Ground-state conditions on ⟨ZZ⟩ for the transverse-field Ising antiferromagnet on the ruby lattice, J = (1, 1), h = 5

Spins 1/2 with Pauli matrices X, Y, Z sit on the infinite ruby lattice (3.4.6.4). Its 2D cell has six sites (A1 to A6), and A4(0,1) is A4 shifted by (0,1) cells. Each cell's twelve bonds form two symmetry classes:
class 1, J₁ = 1: A1–A3, A1–A6, A2–A4, A2–A5, A3–A6, A4–A5 (making triangles)
class 2, J₂ = 1: A1–A2, A1–A4(0,1), A2–A3(−1,0), A3–A5(0,1), A4–A6(−1,0), A5–A6 (making hexagons)
H = Σ J ZᵢZⱼ − h Σ Xᵢ counts each bond once, with h = 5. Bound z₂, the mean of ⟨ZZ⟩ over the class-2 bonds, from both sides, for every periodic state that has the least energy per site, e.

Bounds and ranges are rounded outwards (lower ends down, upper ends up). Widths and percentages come from the printed numbers.

Let z₁, z₂ be the means of ⟨ZZ⟩ over each class and x that of ⟨X⟩ over the sites. Then e = z₁ + z₂ − 5x. A ground state is stationary, ⟨[H, O]⟩ = 0 for any local O. It is also stable, ⟨P†[H, P]⟩ ≥ 0, as no local operator P can lower its energy (Bratteli–Kishimoto–Robinson). Both conditions are linear in the state, so they survive averaging over symmetries.

Call A1 site 0 and its neighbours A3, A6, A2, A4(0,1) sites 1 to 4. Then
  [H, Z₀]/2i = 5Y₀
  [H, Y₀]/2i = −5Z₀ − X₀Z₁ − X₀Z₂ − X₀Z₃ − X₀Z₄
For P = aZ₀ + ibY₀, stability reads a²(5x) + 2ab(5) + b²(5x − 2z₁ − 2z₂) ≥ 0 for all real a and b. So x > 0 and, since |⟨ZZ⟩| ≤ 1, the determinant gives 5x² + 4x ≥ 5. That alone proves x ≥ 0.677.
Stationarity of Y₀Z₁, with equivalent strings merged, is
  −x + 5⟨Y₀Y₁⟩ − 5z₁ − ⟨X₀Z₁Z₂⟩ − ⟨X₀Z₁Z₃⟩ − ⟨X₀Z₁Z₄⟩ = 0.

Any state bounds e from above. These repeat a unit along the given cell vectors, perhaps with commuting or disjoint gates on top, so that interval arithmetic can evaluate them on the infinite lattice.
optimized unit | repeated by | e ≤
six unentangled spins | (1,0) (0,1) | −5 + 10⁻⁶
six spins with 12 commuting gates exp(−iθSᶻSᶻ), one a bond, in local axes | (1,0) (0,1) | −5.0934
one 15-site and one 9-site cluster | (2,−4) (1,0) | −5.0710
two 12-site clusters joined by six 4-site gates | (2,0) (0,2) | −5.0958

The matrix ⟨P†Q⟩ over any list of operators is positive semidefinite in every state. A ground state averaged over symmetries keeps its energy, so entries can be equated under translations and 12 point operations, and many vanish or coincide by spin symmetries and time reversal. Optimizing over the remaining entries, or moments, is a semidefinite program, whose dual certificate is verified in interval arithmetic. The list is centred on A1, with 1 included, and reach is the sum of an operator's sites' distances from the centre, in bonds. This positivity uses X, Y, Z to reach 3 (75); H's own bond strings to reach 4 (18); other Pauli strings on bonds to reach 2 (40); products of spins two steps apart to reach 2 (117). Stability uses X, Y, Z to reach 2 (39); bond strings to reach 2 (45). The equations come from those short products O of two listed operators whose commutator needs no new moment. Each row minimizes and maximizes z₂, and also e where no trial energy is assumed.
row | constraints | moments | equations | z₂ | width, of the possible 2 | e | seconds for z₂
1 | positivity, and e at most the unentangled state's | 1170 | 0 | −0.254 to 0.039 | 15% | ≥ −5.0972 | 3
2 | positivity, and e at most the best trial state's | 1170 | 0 | −0.122 to −0.087 | 1.8% | ≥ −5.0972 | 3
3 | positivity and stationarity, with no trial state | 1170 | 32 | −0.684 to 0.684 | 68% | −5.0972 to 5.1086 | 2
4 | row 3, and stability for P on one site | 1170 | 32 | −0.136 to −0.084 | 2.6% | −5.0972 to −5.0027 | 3
5 | row 3, and stability for sums of one-site operators | 1187 | 40 | −0.106 to −0.102 | 0.20% | −5.0972 to −5.0922 | 3
6 | row 5, with bond strings in those sums | 1464 | 121 | −0.105 to −0.103 | 0.10% | −5.0972 to −5.0968 | 7
7 | row 6 without stationarity | 1464 | 0 | −0.106 to −0.103 | 0.15% | −5.0972 to −5.0968 | 6
8 | row 6, and e at most the best trial state's | 1464 | 121 | −0.105 to −0.103 | 0.10% | ≥ −5.0972 | 4
9 | row 8 with longer lists | 3338 | 278 | −0.105 to −0.104 | 0.050% | ≥ −5.0971 | 53

Row 9 takes other Pauli strings on bonds to reach 3 (120); three-spin products to reach 2 (162) for positivity and X, Y, Z to reach 3 (75) for stability. The trial energy alone (row 2) leaves a window of 0.035, stability and stationarity alone (row 6) leave 0.002, and together (row 8) they leave 0.002. With no wavefunction at all, the conditions prove e ≤ −5.0968, which beats every trial state here.

The rows' certificates aren't printed. Row 9 gives the best lower bound on e, and row 6 the best upper one. So −5.0971 ≤ e ≤ −5.0968. Diagonalizing 12 sites with periods (1,0) (1,−2) gives an uncertified −5.0933, which the upper bound rules out for the infinite lattice.
The result is −0.105 ≤ z₂ ≤ −0.104, from row 9. The unentangled state has 0.000, which is ruled out, and the best trial state has −0.101, which is ruled out. Row 8 also bounds other symmetry-averaged means:
mean | proved range
z₁ | −0.089 to −0.088
x | 0.980 to 0.981
ZZ on A1–A5 (2 steps apart) | 0.025 to 0.027
ZZ on A1–A4 (2 steps apart) | 0.010 to 0.013
ZZ on A1–A5(1,0) (3 steps apart) | −0.008 to 0.000
ZZ on A1–A5(−1,1) (3 steps apart) | −0.009 to −0.002

At other fields, row 6 needs no trial state to give:
h | z₂ | e | width of e's range, relative to its lower end
2 | −0.440 to −0.260 | −2.2582 to −2.2172 | 1.8%
3 | −0.196 to −0.178 | −3.1625 to −3.1588 | 0.12%
4 | −0.135 to −0.131 | −4.1213 to −4.1205 | 0.019%
6 | −0.086 to −0.085 | −6.0812 to −6.0810 | 0.0033%
7 | −0.074 to −0.072 | −7.0697 to −7.0696 | 0.0014%
9 | −0.057 to −0.056 | −9.0545 to −9.0543 | 0.0022%